The hyperfine ground state of a trapped electron with 26 nuclei

A spin 1/2, S₁, has H = Σ A S₁·I (model values, MHz) with 6 × ³⁹K (I = 3/2, A = 50), 8 × ¹⁹F (I = 1/2, A = 30) and 12 × ³⁵Cl (I = 3/2, A = 5). Bound the lowest energy E₀.

Bounds are rounded outwards (lower ones down, upper ones up), term by term in the sums for δ. Errors come from the printed bounds.

E₀ is at least the sum of the minima of H's parts, and for spins a ≤ b a dot product lies between −a(b+1) and ab. Nucleus by nucleus, E₀ ≥ −6×50×(1/2)×(3/2 + 1) − 8×30×(1/2)×(1/2 + 1) − 12×5×(1/2)×(3/2 + 1) = −630.

Call the groups' total spins S₂ to S₄. A star of bonds has no sign problem, so by Perron–Frobenius the ground state has each at its largest size, K = 6×3/2 = 9 for S₂, 8×1/2 = 4 for S₃ and 12×3/2 = 18 for S₄. Lieb–Mattis gives its total spin, S = |9 + 4 + 18 − 1/2| = 61/2. The collinear state gives E₀ ≤ −(1/2)×(50×9 + 30×4 + 5×18) = −330, and group by group E₀ ≥ −50×(1/2)×(9 + 1) − 30×(1/2)×(4 + 1) − 5×(1/2)×(18 + 1) = −372.5.

Slice the couplings into nested layers, each with one coupling to a sum of spins S(…):
  20 S₁·S₂ ≥ −20×(1/2)×(9 + 1) = −100
  25 S₁·S(2,3) ≥ −25×(1/2)×(13 + 1) = −175
  5 S₁·S(2,3,4) ≥ −5×(1/2)×(31 + 1) = −80
So E₀ ≥ −355.

For spin 1/2 and A > 0 the ground state has every group up and the central spin down, mixed with single flip-flops. Its energy is −ΣAK/2 − δ, where the secular equation reads δ = Σ A²K/(2ΣAK + 2δ − A). Here 2ΣAK = 1320 and A²K = 50²×9 = 22500, 30²×4 = 3600, 5²×18 = 450. The right side falls with δ, so upper and lower bounds alternate, starting from half the largest A:
  δ ≤ 25 gives δ ≥ 22500/1320 + 3600/1340 + 450/1365 ≥ 17.04 + 2.68 + 0.32 = 20.04
  δ ≥ 20.04 gives δ ≤ 22500/1310.08 + 3600/1330.08 + 450/1355.08 ≤ 17.18 + 2.71 + 0.34 = 20.23
So E₀ ≥ −(1320/4 + 20.23) = −350.23, and E₀ ≤ −350.04.

From above, couple spins of sizes a and b to c (a ⊗ b → c), step by step. In a coupled state Sᵢ acts as gᵢS(X) (projection theorem), with g = 1 at first. Joining X to Y adds the energy G times the product S(X)·S(Y), where G = Σ A gᵢgⱼ over the bonds between them:
  Align S(2,3) to 13: g = 4/13 for spin 4 and 9/13 for spin 9.
  S₁ with S(2,3), 1/2 ⊗ 13 → 25/2: product (168.75 − 0.75 − 182)/2 = −7, G = 50×(9/13) + 30×(4/13) = 570/13, energy −3990/13; g scales by (0.75 − 7)/168.75 = −1/27 and 28/27.
  S(1,2,3) with S₄, 25/2 ⊗ 18 → 61/2: product (960.75 − 168.75 − 342)/2 = 225, G = 5×(−1/27) = −5/27, energy −125/3.
So E₀ ≤ −3990/13 − 125/3 = −13595/39, with S = 61/2.

Diagonalizing 4 states certifies −350.209 ≤ E₀ ≤ −350.208 MHz. Measured from the upper end, and relative to the 20.208 that it gains below the collinear state, the errors are 1385% for nuclei, 110% for groups, 24% for layers, 0.11% for δ's lower bound on E₀ and 8.0% for the coupled state. At total Sᶻ = 61/2, ⟨Sᶻ⟩ ≈ −0.470 for S₁, 8.975 for S₂, 3.996 for S₃ and 18.000 for S₄, which add up to it apart from rounding.